Boundary terms in a cluster bound for the Hubbard model on the chain at n = 1

Spin-½ electrons move on an infinite one-dimensional lattice. The bonds are j–(j+1). Each site has two bonds.

  H = −Σ_bonds t T_ij + Σ_sites (U/2) q_i²,

with T_ij = Σ_σ (c†_iσ c_jσ + h.c.) and q_i = n_i − 1. Here t = 1 and U = 3. There is n = 1 electron per site, and e is the ground-state energy per site.

Take 5 consecutive sites, numbered 1 to 5. Which equalities between the means of equivalent operators raise its lower bound on e most, once the weights of H's own terms are optimized?

Bounds are rounded outwards (lower ones down, upper ones up). Gaps and percentages come from the printed numbers.

Averaging a ground state over the lattice's symmetries keeps its energy and gives equivalent terms equal means. So if a cluster operator h has the same total coefficient, for each type of term, as one cell of H, then e = ⟨h⟩, which is at least the lowest level λ of h over all sectors of particle number and Sᶻ. Particle–hole symmetry makes a chemical potential unnecessary. A cluster's means refer to the lowest state of h, or to a mixture if there are several. The cluster has the bonds 12 23 34 45. Equal weights give
  h = −0.25(T_12 + T_23 + T_34 + T_45) + 0.3(q_1² + q_2² + q_3² + q_4² + q_5²),
and e ≥ −0.81807. The largest sector has 100 states. Some of the means that should agree are (uncertified)
  q_1² 0.220, q_2² 0.309, q_3² 0.275;
  T_12 1.394, T_23 1.042.
The optimized weights round to
  h = −0.31(T_12 + T_45)/2 − 0.69(T_23 + T_34)/2 + 0.01(q_1² + q_5²)/2 + 0.89(q_2² + q_4²)/2 + 0.6 q_3².
With 0, 1, 2, … electrons the lowest levels are about 1.50, 0.47, −0.27, −0.61, −0.740, −0.747, −0.740, −0.61, −0.27, 0.47, 1.50. The proved minimum gives e ≥ −0.74713. A separate certificate, not shown, has less rounded coefficients, and its own minimum over all particle numbers gives −0.74710.

Upper bounds come from trial states. Uncorrelated sites, filled at random so as to minimize just the on-site terms, have energy 0. A Hartree–Fock state in a doubled cell (local spins up to 0.31, hardly any net spin) gives e ≤ −0.59509. Matrix-product states of bond dimension 16, 40 and 100 give e ≤ −0.68702, −0.68980 and −0.69000. A gap is the distance from a lower bound to −0.69000, relative to the energy 0.69000 gained over the uncorrelated sites.

If operators F and G are equivalent in the lattice, a multiple of F − G may be added to h, and the best one forces ⟨F⟩ = ⟨G⟩. Below, operators are averaged over the permutations generated by (1 5)(2 4). We write S_i for the spin at i, X_ij = Σ_σ (c†_iσ c_jσ + h.c.)(n_i,−σ − ½) and S_ij = ½ c†_i σ c_j + h.c. (σ being the Pauli matrices). For the five types of operator whose means disagree most, among simple ones on up to three orbitals, imposing just the most violated relation gives
  X_13 − X_24, with mean 0.038: e ≥ −0.74433;
  S_2·S_35 − S_1·S_24, with mean 0.032: e ≥ −0.74632;
  S_1·S_2 − S_2·S_3, with mean 0.023: e ≥ −0.74586;
  q_2² T_34 − q_1² T_23, with mean 0.022: e ≥ −0.74549;
  q_1² T_34 − q_2² T_45, with mean 0.019: e ≥ −0.74637.
Each step below makes such trials and keeps the best, reoptimizing all coefficients.
step | F | G | ⟨F⟩, ⟨G⟩ before | both after | lower bound | its rise as a share of the starting gap
1 | X_13 | X_24 | 0.050, 0.012 | 0.026 | −0.74433 | 4.9%
2 | S_2·S_3 | S_1·S_2 | −0.278, −0.285 | −0.281 | −0.74403 | 0.5%
3 | q_1² S_2·S_3 | q_2² S_3·S_4 | −0.059, −0.062 | −0.061 | −0.74382 | 0.4%
4 | q_2² T_45 | q_1² T_34 | 0.351, 0.347 | 0.349 | −0.74375 | 0.1%

At step 3 the largest mismatch, 0.006 between S_2·S_35 and S_1·S_24, would have gained 0.00004, against 0.00021 for the one kept.

Optimizing the weights of H's terms imposes 3 relations and gives −0.74710. Whole families, with P_ij = c†_i↑ c†_i↓ c_j↓ c_j↑ + h.c., Y_ij = Σ_σ (c†_iσ c_jσ + h.c.)(n_i,−σ − n_j,−σ)² and R_kij = c†_k↑ c†_k↓ (c_i↓ c_j↑ + c_j↓ c_i↑) + h.c., add to that:
family | more relations | lower bound | share of that gap closed
+ X_ij | 2 | −0.74417 | 5.1%
+ q_k² S_i·S_j | 6 | −0.74434 | 4.8%
+ q_k² T_ij | 4 | −0.74483 | 4.0%
+ S_i·S_j | 2 | −0.74499 | 3.7%
+ P_ij | 2 | −0.74560 | 2.6%
+ q_i q_j | 2 | −0.74567 | 2.5%
+ S_k·S_ij | 2 | −0.74585 | 2.2%
+ R_kij | 2 | −0.74640 | 1.2%
+ q_k T_ij | 2 | −0.74658 | 0.9%
+ q_i² q_j² | 2 | −0.74696 | 0.2%
+ the families on up to two orbitals together | 11 | −0.74379 | 5.8%
+ the families on up to three orbitals together | 27 | −0.74349 | 6.3%
The first eight families' largest mismatches at the optimized weights are X_13 0.050 against X_24 0.012; q_1² S_2·S_3 −0.053 against q_2² S_3·S_4 −0.068; q_2² T_34 0.339 against q_1² T_23 0.317; S_1·S_2 −0.264 against S_2·S_3 −0.287; P_24 −0.014 against P_13 −0.023; q_2 q_4 −0.014 against q_1 q_3 −0.023; S_2·S_35 0.203 against S_1·S_24 0.171; R_324 0.277 against R_213 0.267.
The family Y_ij, with one relation, gains next to nothing alone and has no row. The last row took 0.3 s from a warm start, and the four chosen relations reach 93% of its gain over their starting point.

The gap 0.05349 of the best bound splits among the terms of H by the difference of their uncertified means:
term | coefficient per site | mean in the bound | in the best trial state | part of the gap
q_i² | 1.5 | 0.287 | 0.268 | −0.029
T_ij | −1 | 1.174 | 1.092 | 0.082

Result: −0.74349 ≤ e ≤ −0.69000, a gap of 7.8%. The lower bound comes from adding the families on up to three orbitals together, by a separate certificate that is not shown. The best mean-field energy found, −0.59509, is too high by 0.09491 to 0.14840.